A Schur complement for two electrons on a wheel with five spokes

The bonds ⟨ij⟩ are 1–2, 1–5, 1–6, 2–3, 2–6, 3–4, 3–6, 4–5, 4–6, 5–6. An up and a down electron hop with amplitude −t, and have energy U on the same site and V on bonded sites. Enclose the lowest eigenvalue E₀ for
  (a) t = 2; U = 2; V = −1
  (b) t = 1; U = 2; V = −4
  (c) t = 3; U = 2; V = −4

Bounds, including intermediate ones, are rounded outwards (lower ones down, upper ones up). Percentages come from the rounded numbers as printed.

(a) Let ψ depend on the particles' sites, in the order named. No off-diagonal element is positive, so by Perron–Frobenius some ground state is nonnegative and has every symmetry. Up to the site permutations (1 2 3 4 5) and (1 2)(3 5), and exchanging the electrons, the amplitudes (with their weights) are ψ₁ on [1,1] (5), ψ₂ on [1,2] (10), ψ₃ on [1,3] (10), ψ₄ on [1,6] (10), ψ₅ on [6,6] (1). The weight w counts the configurations that share an amplitude. H is symmetric for the squared norm Σ wψ², and ⟨H⟩ = Σ wψ(Hψ)/Σ wψ². On the amplitudes, H acts as
  (Hψ)₁ = 2ψ₁ − 8ψ₂ − 4ψ₄
  (Hψ)₂ = −4ψ₁ − ψ₂ − 4ψ₃ − 4ψ₄
  (Hψ)₃ = −4ψ₂ − 4ψ₃ − 4ψ₄
  (Hψ)₄ = −2ψ₁ − 4ψ₂ − 4ψ₃ − 5ψ₄ − 2ψ₅
  (Hψ)₅ = −20ψ₄ + 2ψ₅

Single out ψ₄, which has the lowest diagonal entry. Call its index a, and write Hₐₖ for the coefficient of ψₖ in (Hψ)ₐ. The block Q of the other amplitudes has no positive off-diagonal element. So for any positive vector u, it exceeds the diagonal matrix of the ratios dₖ = (Qu)ₖ/uₖ by a sum of squares. Eliminating those amplitudes then proves H ≥ E, if E is below every dₖ and Σₖ HₐₖHₖₐ/(dₖ − E) ≤ Hₐₐ − E. With u = (1, …, 1) the ratios are −6, −9, −8, 2, and E = −14.16 passes:
  8/(−6 + 14.16) + 16/(−9 + 14.16) + 16/(−8 + 14.16) + 40/(2 + 14.16) ≤ 9.1539 ≤ −5 + 14.16 = 9.16.

With u = (18, 21, 20, 38) the ratios are −22/3, −173/21, −41/5, 2, and E = −14.11 passes:
  8/(−22/3 + 14.11) + 16/(−173/21 + 14.11) + 16/(−41/5 + 14.11) + 40/(2 + 14.11) ≤ 9.0956 ≤ −5 + 14.11 = 9.11.

For an upper bound, ψ = (4, 5, 5, 7, 9) has Hψ = (−60, −69, −68, −101, −122) and ⟨H⟩ = (−1200 − 3450 − 3400 − 7070 − 1098)/(80 + 250 + 250 + 490 + 81) ≤ −14.0903. Second-order perturbation theory, Hₐₐ − Σₖ HₐₖHₖₐ/(Hₖₖ − Hₐₐ), gives −5 − 8/7 − 4 − 16 − 40/7 ≈ −31.857, provably too low.

Hence −14.11 ≤ E₀ ≤ −14.0903, a gap of 0.15% of the trial energy's depth below the best unsymmetrized configuration (at −1). Numerically (uncertified) E₀ ≈ −14.1030, so the upper bound has 64% of the slack.

(b) Now
  (Hψ)₁ = 2ψ₁ − 4ψ₂ − 2ψ₄
  (Hψ)₂ = −2ψ₁ − 4ψ₂ − 2ψ₃ − 2ψ₄
  (Hψ)₃ = −2ψ₂ − 2ψ₃ − 2ψ₄
  (Hψ)₄ = −ψ₁ − 2ψ₂ − 2ψ₃ − 6ψ₄ − ψ₅
  (Hψ)₅ = −10ψ₄ + 2ψ₅

Single out ψ₄. With u = (1, …, 1) the ratios are −2, −8, −4, 2, and E = −9.9 passes:
  2/(−2 + 9.9) + 4/(−8 + 9.9) + 4/(−4 + 9.9) + 10/(2 + 9.9) ≤ 3.8768 ≤ −6 + 9.9 = 3.9.

With u = (2, 3, 2, 4) the ratios are −4, −20/3, −5, 2, and E = −9.52 passes:
  2/(−4 + 9.52) + 4/(−20/3 + 9.52) + 4/(−5 + 9.52) + 10/(2 + 9.52) ≤ 3.5172 ≤ −6 + 9.52 = 3.52.

For an upper bound, ψ = (4, 6, 4, 9, 8) has Hψ = (−34, −58, −38, −86, −74) and ⟨H⟩ = (−680 − 3480 − 1520 − 7740 − 592)/(80 + 360 + 160 + 810 + 64) = −7006/737 ≤ −9.5061. Second-order perturbation theory gives −6 − 1/4 − 2 − 1 − 5/4 = −10.5, provably too low.

Hence −9.52 ≤ E₀ ≤ −9.5061, a gap of 0.25% of the trial energy's depth below the best unsymmetrized configuration (at −4). Numerically E₀ ≈ −9.5113, so the lower bound has 63% of the slack.

(c) Now
  (Hψ)₁ = 2ψ₁ − 12ψ₂ − 6ψ₄
  (Hψ)₂ = −6ψ₁ − 4ψ₂ − 6ψ₃ − 6ψ₄
  (Hψ)₃ = −6ψ₂ − 6ψ₃ − 6ψ₄
  (Hψ)₄ = −3ψ₁ − 6ψ₂ − 6ψ₃ − 10ψ₄ − 3ψ₅
  (Hψ)₅ = −30ψ₄ + 2ψ₅

Single out ψ₄. With u = (1, …, 1) the ratios are −10, −16, −12, 2, and E = −23.18 passes:
  18/(−10 + 23.18) + 36/(−16 + 23.18) + 36/(−12 + 23.18) + 90/(2 + 23.18) ≤ 13.1740 ≤ −10 + 23.18 = 13.18.

With u = (6, 7, 6, 12) the ratios are −12, −100/7, −13, 2, and E = −22.99 passes:
  18/(−12 + 22.99) + 36/(−100/7 + 22.99) + 36/(−13 + 22.99) + 90/(2 + 22.99) ≤ 12.9788 ≤ −10 + 22.99 = 12.99.

For an upper bound, ψ = (5, 6, 5, 9, 11) has Hψ = (−116, −138, −120, −204, −248) and ⟨H⟩ = (−2900 − 8280 − 6000 − 18360 − 2728)/(125 + 360 + 250 + 810 + 121) ≤ −22.9699. Second-order perturbation theory gives −10 − 3/2 − 6 − 9 − 15/2 = −34, provably too low.

Hence −22.99 ≤ E₀ ≤ −22.9699, a gap of 0.11% of the trial energy's depth below the best unsymmetrized configuration (at −4). Numerically E₀ ≈ −22.9819, so the upper bound has 60% of the slack.